The best shape of cluster for the Hubbard model on the Shastry–Sutherland lattice at n = 3/8

Spin-½ electrons move on an infinite two-dimensional lattice with sites A, B, C and D in each cell. Each cell's bonds, with the far end's cell offset in brackets, are of two types:
  α (sides): A–B, A–C, B–D, C–D, B–A(1,0), D–C(1,0), C–A(0,1), D–B(0,1), with t = 1
  β (dimers): A–D, B–C(1,−1), with t = 0.7
Each site has five bonds.

  H = −Σ_bonds t T_ij + Σ_sites U d_i,

with T_ij = Σ_σ (c†_iσ c_jσ + h.c.), n_i = n_i↑ + n_i↓ and d_i = n_i↑ n_i↓. Here U = 5. There are n = 3/8 electrons per site, or 3/2 per cell, and e is the ground-state energy per site.

Which of these clusters of five sites gives the highest lower bound on e? Sites are named by position, so B10 is site B of cell (1,0).
  (a) A00 D00 B01 A11 D11
  (b) A00 D00 A01 B01 A11
  (c) A01 B01 D01 C10 C11
  (d) B01 D01 C10 D10 A11
  (e) B00 C00 D00 B01 C10
  (f) A01 B01 C01 D01 C10
  (g) A00 B00 C00 D00 A01
  (h) A00 B00 C00 D00 B01
  (i) A00 B00 D00 A10 C10

Bounds are rounded outwards (lower ones down, upper ones up). Gaps come from the printed numbers.

Averaging a ground state over the lattice's symmetries keeps its energy and gives equivalent terms equal means. All sites are equivalent. So if a cluster operator h has the same total coefficient, for each type of term, as one cell of H − μ Σ n_i, then 4e − 1.5μ = ⟨h⟩, which is at least the lowest level λ of h over all sectors of particle number and Sᶻ. Each bound has its own best μ, and a cluster's means refer to a mixture of the lowest states of h with the right density. A cell has eight α bonds and two β bonds, so with the sites numbered as listed, equal weights are:
cluster | bonds | shape | weight of a bond (α, β) | of a site
(a) | α 23 34, β 12 45 | path | 4, 1 | 4/5
(b) | α 24 34 45, β 12 | tree | 8/3, 2 | 4/5
(c) | α 12 23 35, β 13 24 | triangle, two dangling sites | 8/3, 1 | 4/5
(d) | α 12 15 34 35, β 13 | triangle, two dangling sites | 2, 2 | 4/5
(e) | α 13 23 34 35, β 45 | triangle, two dangling sites | 2, 2 | 4/5
(f) | α 12 13 24 34, β 14 25 | two triangles, one dangling site | 2, 1 | 4/5
(g) | α 12 13 24 34 35, β 14 | two triangles, one dangling site | 8/5, 2 | 4/5
(h) | α 12 13 24 34 45, β 14 | two triangles, one dangling site | 8/5, 2 | 4/5
(i) | α 12 23 24 35 45, β 13 | triangle, 4-ring | 8/5, 2 | 4/5

Upper bounds come from trial states. Uncorrelated sites, filled at random so as to minimize just the on-site terms, have energy 0. A Hartree–Fock state with no appreciable local spins and about equal densities on all sites gives e ≤ −1.0880. Separate strips holding 17/20 of the bonds, in matrix-product states of bond dimension 50, give e ≤ −1.0313. A gap is the distance from a lower bound to −1.0880, relative to the energy 1.0880 gained over the uncorrelated sites.

Each bound is at its best μ. N lists the particle numbers in one optimal mixture, with uncertified probabilities.
cluster | equal weights | optimized weights | gap | N | seconds
(a) | −2.3986 | −1.6517 | 52% | 1 (0.125), 2 (0.875) | 0.1
(b) | −1.9789 | −1.6395 | 51% | 1 (0.125), 2 (0.875) | 0.1
(c) | −1.9989 | −1.6403 | 51% | 1 (0.125), 2 (0.875) | 0.2
(d) | −1.8133 | −1.6400 | 51% | 1 (0.125), 2 (0.875) | 0.1
(e) | −1.8870 | −1.6362 | 50% | 1 (0.125), 2 (0.875) | 0.1
(f) | −1.8908 | −1.6384 | 51% | 1 (0.125), 2 (0.875) | 0.2
(g) | −1.7684 | −1.6373 | 50% | 1 (0.125), 2 (0.875) | 0.2
(h) | −1.7936 | −1.6355 | 50% | 1 (0.125), 2 (0.875) | 0.1
(i) | −1.6800 | −1.6377 | 51% | 1 (0.125), 2 (0.875) | 0.2

Cluster (h) is best after optimization, while with equal weights (i) is best. Reweighting helps (a) most, by 0.7469.

The weights of (a), at μ = −3.88, round to
  h = −8(T_23 + T_34)/2 − 1.4(T_12 + T_45)/2 + 1.12(d_1 + d_5)/2 + 10.73(d_2 + d_4)/2 + 8.15 d_3 + 1.14(n_1 + n_5)/2 + 7.59(n_2 + n_4)/2 + 6.79 n_3.
With 0, 1, 2, … electrons the lowest levels are about 0.00, −0.788, −0.786, −0.24, 0.58, 1.97, 3.66, 9.34, 17.69, 32.63, 51.04. The proved minimum gives e ≥ [−0.7884 − 3.88 × 1.5]/4 = −1.6521. A separate certificate, not shown, has less rounded coefficients, and its own minimum over all particle numbers gives −1.6517.

For (h), at μ = −3.94, h is the sum over rows of the coefficient times the average of the operators.
operators | equal share | mean at equal shares (uncertified) | optimized coefficient, rounded
T_ij on α bonds, total −8:
  T_12, T_13 | 2/5 | 0.81 | −1.04
  T_24, T_34 | 2/5 | 0.88 | −4.8
  T_45 | 1/5 | 0.51 | −2.16
d_i, total 20:
  d_1 | 1/5 | 0.03 | 2.5
  d_2, d_3 | 2/5 | 0.02 | 5.71
  d_4 | 1/5 | 0.06 | 9.9
  d_5 | 1/5 | 0.001 | 1.89
n_i, total 15.76:
  n_1 | 1/5 | 0.49 | 2.06
  n_2, n_3 | 2/5 | 0.35 | 4.95
  n_4 | 1/5 | 0.58 | 6.89
  n_5 | 1/5 | 0.11 | 1.86
The terms that leave no choice add −1.4 T_14.
The levels are about 0.00, −0.629, −0.632, 1.42, 4.35, 7.54, 11.70, 16.80, 22.11, 33.40, 51.52. The proved minimum gives e ≥ [−0.6323 − 3.94 × 1.5]/4 ≥ −1.6356. A separate certificate with less rounded coefficients gives −1.6355. Equal weights let ⟨n_4⟩ exceed ⟨n_5⟩ by 0.47, and the optimum brings both to about 0.38.

The gap 0.5475 of (h) splits among the terms of H by the difference of their uncertified means:
term | coefficient per site | mean in the bound | in the best trial state | part of the gap
T_ij on α bonds | −2 | 0.7352 | 0.5378 | 0.395
T_ij on β bonds | −0.35 | 0.7305 | 0.5381 | 0.067
d_i | 5 | 0.0181 | 0.0352 | 0.086

Two shapes can share H, each adding its own λ. Pairing (h) with (e) gives −1.6350, and pairing it with (a), (b), (c), (d), (f), (g) or (i) gains nothing at this precision.

Result: −1.6350 ≤ e ≤ −1.0880, a gap of 50%. The lower bound comes from pairing (h) with (e), by a separate certificate that is not shown.

With U tripled, the optimized bounds become (a) −1.5786, (b) −1.5394, (c) −1.5427, (d) −1.5414, (e) −1.5270, (f) −1.5346, (g) −1.5310, (h) −1.5245 and (i) −1.5329, so the lead is unchanged.